Energy bounds for the spin-½ Heisenberg chain with bronze-mean bonds

An infinite chain has spins Sₙ of length ½ (ħ = 1). A bond of type A adds 0.5 Sₙ·Sₙ₊₁ to H, and one of type B adds Sₙ·Sₙ₊₁. The letters are those of the infinite word that A → AAAB, B → A generates. Bound the ground-state energy per site, e.

Bounds are rounded outwards (lower ones down, upper ones up). Gaps come from the printed bounds.

The word begins AAABAAABAAABAAAABAAABAAA. The letter counts transform by [[3, 1], [1, 0]], with leading eigenvalue (3 + √13)/2, so A and B have frequencies (1 + √13)/6 and (5 − √13)/6. Counting longer words in the substituted ones gives theirs likewise. Share each term equally among the windows of three spins that hold it. H is the sum of the windows' operators, so e is at least the mean of their lowest levels.

bonds | frequency | operator | lowest level
AA | (−2 + √13)/3 | 0.25 S₁·S₂ + 0.25 S₂·S₃ | −0.25
AB | (5 − √13)/6 | 0.25 S₁·S₂ + 0.5 S₂·S₃ | −(3 + 2√3)/16 ≈ −0.4040
BA | (5 − √13)/6 | 0.5 S₁·S₂ + 0.25 S₂·S₃ | −(3 + 2√3)/16 ≈ −0.4040

So e ≥ −0.3216.

On four spins equal shares give −0.3390. Shares may depend on the word, if they still add up along the chain. These optimized and rounded ones do better:

bonds | frequency | operator | lowest level
AAA | (−3 + √13)/2 | 0.1 S₁·S₂ + 0.3 S₂·S₃ + 0.1 S₃·S₄ | −(5 + 2√7)/40 ≈ −0.2573
AAB | (5 − √13)/6 | 0.1 S₁·S₂ + 0.3 S₂·S₃ + 0.3 S₃·S₄ | −(7 + 2√13)/40 ≈ −0.3553
ABA | (5 − √13)/6 | 0.1 S₁·S₂ + 0.4 S₂·S₃ + 0.1 S₃·S₄ | −(3 + 2√3)/20 ≈ −0.3232
BAA | (5 − √13)/6 | 0.3 S₁·S₂ + 0.3 S₂·S₃ + 0.1 S₃·S₄ | −(7 + 2√13)/40 ≈ −0.3553

So e ≥ −0.3182.

On five spins equal shares give −0.3105. These optimized and rounded ones do better:

bonds | frequency | operator | lowest level
AAAA | (−7 + 2√13)/3 | 0.05 S₁·S₂ + 0.2 S₂·S₃ + 0.2 S₃·S₄ + 0.05 S₄·S₅ | −(5 + 2√5)/40 ≈ −0.2368
AAAB | (5 − √13)/6 | 0.05 S₁·S₂ + 0.15 S₂·S₃ + 0.1 S₃·S₄ + 0.05 S₄·S₅ | −0.1678
AABA | (5 − √13)/6 | 0.1 S₁·S₂ + 0.2 S₂·S₃ + 0.45 S₃·S₄ + 0.15 S₄·S₅ | −0.4444
ABAA | (5 − √13)/6 | 0.15 S₁·S₂ + 0.45 S₂·S₃ + 0.2 S₃·S₄ + 0.1 S₄·S₅ | −0.4444
BAAA | (5 − √13)/6 | 0.05 S₁·S₂ + 0.1 S₂·S₃ + 0.15 S₃·S₄ + 0.05 S₄·S₅ | −0.1678

So e ≥ −0.3013.

From above, cut the chain into blocks in symmetrized ground states, so that cut bonds average to zero. For example, open blocks have ground energies −0.375 for A, −0.750 for B, −0.808 for AAA, −1.161 for AAB and −1.000 for ABA. Optimized cuts give e ≤ −0.261 for blocks of up to 2 spins, −0.276 for 4, −0.281 for 6, −0.283 for 8, −0.2846 for 10, −0.2857 for 12 and −0.2862 for 14. With up to six, the main blocks are AABAA (28% of the spins), BAAAB (28%) and AAAB (18%). After 6 substitutions A and B become blocks of 1549 and 469 spins that tile the chain with the frequencies of A and B. On them, matrix-product states of bond dimension 16 have energies of at most −448.93 and −135.54, so the mean energy over the mean length gives e ≤ −0.2897.

In the optimized lower bounds below, each window may pass to the next any operator on their common spins, which can beat the shares printed above. A gap is the distance to −0.2897, as a fraction of |e| ≈ 0.2897.

spins | words | equal shares | gap | optimized | gap | time
3 | 3 | −0.3216 | 11% | −0.3216 | 11% | 0.1 s
4 | 4 | −0.3390 | 17% | −0.317 | 9.4% | 0.2 s
5 | 5 | −0.3105 | 7.2% | −0.301 | 3.9% | 0.3 s
6 | 6 | −0.317 | 9.4% | −0.2991 | 3.2% | 0.6 s
7 | 7 | −0.306 | 5.6% | −0.2952 | 1.9% | 1 s
8 | 8 | −0.308 | 6.3% | −0.2947 | 1.7% | 3 s

Hence −0.2947 ≤ e ≤ −0.2897. The lower bound comes from the optimized windows of eight spins in this table, by a separate certificate that is not printed.